Weighted clusters for the spin-1 Heisenberg model on the bilayer kagome lattice, J = (1, 1)

Spins 1 sit on the infinite bilayer kagome lattice. Its 2D cell has six sites (A1 to A6), and A2(0,1) is A2 shifted by (0,1) cells. Each cell's 15 bonds form two symmetry classes:
class 1, J₁ = 1: A1–A2, A1–A2(0,1), A1–A3, A1–A3(−1,1), A2–A3, A2–A3(−1,0), A4–A5, A4–A5(−1,1), A4–A6, A4–A6(0,1), A5–A6, A5–A6(1,0) (in a layer, making separate nets)
class 2, J₂ = 1: A1–A4, A2–A6, A3–A5 (rungs, making dimers)
H = Σ J Sᵢ·Sⱼ counts each bond once, with ħ = 1. Bound the ground-state energy per site, e.

Bounds are rounded outwards (lower ones down, upper ones up). Unless stated otherwise, gaps and percentages come from the printed numbers.

Let c₁, c₂ be the means of ⟨S·S⟩ over each class. Then e = 2c₁ + 0.5 c₂. Adding angular momenta shows 4c₁ + c₂ ≥ −6 on a five-arm star (A1, A2, A3, A4, A2(0,1), A3(−1,1)). Multiplying by 0.5 gives e ≥ −3.0000.

Any state bounds e from above. These repeat a unit along the given cell vectors, perhaps with commuting or disjoint gates on top, so that interval arithmetic can evaluate them on the infinite lattice.
optimized unit | repeated by | e ≤
six unentangled spins | (1,0) (0,1) | −1.5 + 10⁻⁶
six spins with 15 commuting gates exp(−iθSᶻSᶻ), one a bond, in local axes | (1,0) (0,1) | −1.7643
one 10-site and one 8-site cluster | (1,0) (1,−3) | −1.7414
one 6-site cluster joined by two 3-site gates | (1,0) (0,1) | −1.8477

For Anderson's cluster bound, spread one cell's total couplings, 12 for c₁ and 3 for c₂, over the matching terms in a cluster, to make an operator W. Averaged over its symmetry copies, ⟨W⟩ = 6e in the ground state, so e ≥ λ/6 for its lowest eigenvalue λ. The weights can be tuned, and other terms added with weights that cancel over equivalent places, since neither changes that average. These are six of 29 clusters tried with tuned weights, each the best trade-off of bound and simplicity in its size range, except V, picked as a weaker contrast:
I, a class-1 triangle with one of its nine neighbours: A1, A2, A3, A6
II, a class-1 triangle with two of its nine neighbours: A1, A2, A3, A4, A5
III, A1 with its five neighbours and one further site: A1, A2, A3, A2(0,1), A3(−1,1), A4, A5(−1,1)
IV, a class-1 triangle with five of its nine neighbours: A1, A2, A3, A6, A4, A5, A1(0,−1), A3(−1,0)
V, a square with four of its ten neighbours: A1, A2, A6, A4, A1(0,−1), A2(0,1), A4(0,−1), A6(0,1)
VI, a class-1 triangle with seven of its nine neighbours: A1, A2, A3, A6, A4, A5, A1(1,−1), A3(−1,1), A2(1,0), A2(0,1)

The table has certified lower bounds on e, with the number of free weights in brackets. The gap is from a row's best bound to the best trial state's energy, relative to that energy's magnitude, 1.8477.
cluster | sites | bonds by class | equal weights | tuned weights | added pair terms | added four-site terms | gap | seconds
I | 4 | 3+1 | −2.4267 | −2.3826 (1) | −2.3036 (2) | none free | 25% | <0.1
II | 5 | 4+2 | −2.7521 | −2.3169 (2) | −2.2997 (6) | −2.2997 (7) | 24% | 0.2
III | 7 | 7+2 | −2.3793 | −2.1169 (7) | −2.0461 (28) | −2.0328 (64) | 10% | 2
IV | 8 | 9+3 | −2.2040 | −2.1105 (6) | −2.0429 (18) | −2.0271 (51) | 9.7% | 5
V | 8 | 6+4 | −3.4307 | −3.3076 (2) | −3.3076 (6) | −3.3076 (16) | 79% | 0.9
VI | 10 | 12+3 | −2.1808 | −2.0729 (7) | −2.0332 (30) | not run | 10% | 33
On IV, tuned weights close 26% of the gap from −2.2040, added pair terms 19% and added four-site terms 4.4%. The 7 sites of III beat the 8 of V by 1.2748.

Number the sites of VI from 1 to 10. Each row's terms share its weight evenly.
for | terms | equal weight | mean in a ground state of that W | tuned weight
c₁ | 1–2, 2–3 | 2 | −0.707 | 3.84
c₁ | 1–3 | 1 | −0.707 | 2.32
c₁ | 1–8, 3–7 | 2 | 0.000 | 1.92
c₁ | 1–10, 3–9 | 2 | 0.000 | 1.92
c₁ | 4–5, 4–6 | 2 | −0.707 | 0.76
c₁ | 5–6 | 1 | −0.707 | 0.37
c₁ | 7–9, 8–10 | 2 | −2.000 | 0.87
c₂ | 1–5, 3–6 | 2 | −1.615 | 2.72
c₂ | 2–4 | 1 | −1.615 | 0.28
Equal weights let c₁ be −2.000 on 7–9 but 0.000 on the equivalent 1–8. Tuning gives these two terms the weights 0.44 and 0.96, and both means become −0.698 in a mixture of the tuned W's lowest states. For total Sᶻ = 0, 1, 2, 3, 4, W's lowest levels are −12.4378, −12.4378, −12.4315, −12.3131, −11.9647, and no other sector goes below the least of them. With these rounded weights, interval Cholesky factorization proves W ≥ −12.4379, so e ≥ −2.0730. The table's −2.0729 comes from a separate certificate, with the weights tuned to seven decimals.

That optimum still tells apart operators that the lattice makes equivalent. Added terms equalize the sets (a) and (b) in turn, each the best of up to four tried, using ten of the 23 further free weights.
set | added terms | mean just before its turn | weight
(a) | (S·S)² on 1–2, 2–3 | 1.548 | −0.131
(a) | (S·S)² on 1–3 | 1.642 | 0.171
(a) | (S·S)² on 1–8, 3–7 | 1.589 | 0.138
(a) | (S·S)² on 1–10, 3–9 | 1.589 | 0.138
(a) | (S·S)² on 4–5, 4–6 | 1.563 | −0.042
(a) | (S·S)² on 5–6 | 1.616 | −0.021
(a) | (S·S)² on 7–9, 8–10 | 1.000 | −0.253
(b) | S·S on 1–4, 3–4 | 0.494 | −1.602
(b) | S·S on 1–6, 3–5 | 0.523 | −0.122
(b) | S·S on 2–5, 2–6 | 0.502 | −0.198
(b) | S·S on 5–8, 6–7 | 0.527 | 0.961
(b) | S·S on 5–10, 6–9 | 0.528 | 0.961
The nine earlier weights are now 3.272, 2.794, 2.615, 2.614, −0.004, 0.023, 0.686, 3.003, −0.003. With this rounding, W ≥ −12.2026, so e ≥ −2.0338, a gain of 0.0392. With unrounded weights, the two steps bring 80% and 20% of the gain. The table's −2.0332 comes from a separate certificate, with all 30 free weights tuned to seven decimals.

The best lower bound is the table's entry for IV with added four-site terms, whose certificate isn't printed. So −2.0271 ≤ e ≤ −1.8477, which is 0.3477 to 0.5271 below the unentangled state's −1.5.
uncertified mean | optimum of cluster IV | best trial state | difference × coefficient in e
c₁ | −0.6635 | −0.5907 | 0.1456
c₂ | −1.4000 | −1.3327 | 0.0337
The last column adds up to 0.1793, which differs from cluster IV's gap of 0.1794 owing to rounding.

Retuning cluster IV, without added terms, at other values of J₂ gives these bounds, beside its uncertified means:
J₂ | e ≥ | c₁ | c₂
0.25 | −1.6880 | −0.79 | −0.84
0.5 | −1.8068 | −0.77 | −1.06
0.75 | −1.9496 | −0.75 | −1.22
1.25 | −2.2848 | −0.69 | −1.44
1.5 | −2.4692 | −0.67 | −1.51
2 | −2.8606 | −0.62 | −1.61
Used as a trial state at another J₂, the original ground state has energy e + (0.5 c₂)(J₂ − 1), which can't be below that row's bound. Since e ≤ −1.8477, J₂ = 0.25 gives c₂ ≤ (−1.6880 + 1.8477)/(−0.375) ≤ −0.425.